Rabi model with a Stark term and a Kerr term: bounds on ⟨σz⟩

A doublet (σz = ±1, σ₊ = σ₋† = |↑⟩⟨↓|) couples to an untruncated oscillator a. In units of a's quantum,
H = a†a + 1.5σz + 0.25σz a†a + 0.1a†²a² + 0.6(a + a†)(σ₊ + σ₋).
Enclose ⟨σz⟩ in the lowest of the states that H connects to |0,↑⟩ (no quanta).

Bounds are rounded outwards (lower ones down, upper ones up), and pivots are rounded down. Widths come from the printed numbers.

aσ₋ annihilates |0,↑⟩, and a†σ₋ and a†σ₊ alternately generate |0,↑⟩, |1,↓⟩, |2,↑⟩, |3,↓⟩, |4,↑⟩, …. In this chain d(n) = ⟨n|H|n⟩ and β(n) = ⟨n−1|H|n⟩², counting sites from 0.
|2j,↑⟩: d(2j) = 2j + 1.5 + 0.25(2j) + 0.1(2j)(2j−1) = 0.4j² + 2.3j + 1.5, β(2j) = 0.36(2j).
|2j+1,↓⟩: d(2j+1) = (2j+1) − 1.5 − 0.25(2j+1) + 0.1(2j+1)(2j) = 0.4j² + 1.7j − 0.75, β(2j+1) = 0.36(2j+1).
Thus d = 1.5, −0.75, 4.2, 1.35, 7.7, 4.25, 12, 7.95, … and β = 0, 0.36, 0.72, 1.08, 1.44, 1.8, 2.16, 2.52, ….

The lowest state is a trial state for H + εσz, whose lowest level therefore obeys E(ε) ≤ E(0) + ε⟨σz⟩. So E(0) is needed from above, and E(±ε) from below. The state ψ = (24, −100, 18, −8, 1) has Σψ² = 10965 and Σdψ² = 864 − 7500 + 1360.8 + 86.4 + 7.7 = −5181.1, and the links subtract 2(2400√0.36 + 1800√0.72 + 144√1.08 + 8√1.44) ≥ 6253.1, so ⟨H⟩ ≤ (−5181.1 − 6253.1)/10965 ≤ −1.0427. Its own value of σz, (576 − 10000 + 324 − 64 + 1)/10965 ≈ −0.836, is no bound.

For ε = 0.05, d(2j) = 0.4j² + 2.3j + 1.55 and d(2j+1) = 0.4j² + 1.7j − 0.8. For any weight q > 0, a link can lower the energy by at most qψ(n)² + (β/q)ψ(n−1)², by a completed square. So H ≥ diag R, with R(n) = d(n) − q(n) − β(n+1)/q(n+1) and q(0) = 0. The weights q(2j) = 2(2j) and q(2j+1) = 0.64(2j+1) give
R(2j) = 0.4j² + 2.3j + 1.55 − 2(2j) − 0.5625 = 0.4j² − 1.7j + 0.9875,
R(2j+1) = 0.4j² + 1.7j − 0.8 − 0.64(2j+1) − 0.18 = 0.4j² + 0.42j − 1.62.
Beyond site 4, R(n) ≥ R(6) = −0.5125 ≥ x = −1.0853, so there the pivots of H − x, eliminated inwards by p(n) = d(n) − x − β(n+1)/p(n+1), are at least q(n). From q(5) = 3.2, rounding down:
p(4): 8.8353 − 1.8/3.2 → 8.2728
p(3): 2.3853 − 1.44/8.2728 → 2.2112
p(2): 5.3353 − 1.08/2.2112 → 4.8468
p(1): 0.2853 − 0.72/4.8468 → 0.1367
p(0): 2.6353 − 0.36/0.1367 → 0.0017
All are positive, so E(0.05) ≥ −1.0853.

For ε = −0.05, d(2j) = 0.4j² + 2.3j + 1.45 and d(2j+1) = 0.4j² + 1.7j − 0.7. The same q gives R(2j) = 0.4j² − 1.7j + 0.8875 and R(2j+1) = 0.4j² + 0.42j − 1.52. Beyond site 4, R(n) ≥ R(6) = −0.6125 ≥ x = −1.0013, and from q(5) = 3.2:
p(4): 8.6513 − 1.8/3.2 → 8.0888
p(3): 2.4013 − 1.44/8.0888 → 2.2232
p(2): 5.1513 − 1.08/2.2232 → 4.6655
p(1): 0.3013 − 0.72/4.6655 → 0.1469
p(0): 2.4513 − 0.36/0.1469 → 0.0006
So E(−0.05) ≥ −1.0013.

Hence ⟨σz⟩ ≥ (−1.0853 + 1.0427)/0.05 = −0.852 and ⟨σz⟩ ≤ (−1.0427 + 1.0013)/0.05 = −0.828. With more digits in the energies:
last site kept | ε | lower | upper | width/range of σz
2 | ±0.1 | −1.00 | −0.67 | 0.17
2 | ±0.01 | −2.37 | 0.69 | 1.5
2 | ±0.001 | −16.1 | 14.4 | 15
4 | ±0.1 | −0.849 | −0.829 | 0.010
4 | ±0.01 | −0.848 | −0.831 | 0.0085
4 | ±0.001 | −0.92 | −0.76 | 0.080
7 | ±0.1 | −0.849 | −0.830 | 0.0095
7 | ±0.01 | −0.8408 | −0.8389 | 9.5e-4
7 | ±0.001 | −0.83997 | −0.83979 | 9.0e-5

The curvature −E″(0) ≈ 0.18 adds about 0.18|ε| to the width at small ε, while errors in the energies are divided by |ε|. From the row with last site 7 and ε = ±0.001, −0.83997 ≤ ⟨σz⟩ ≤ −0.83979.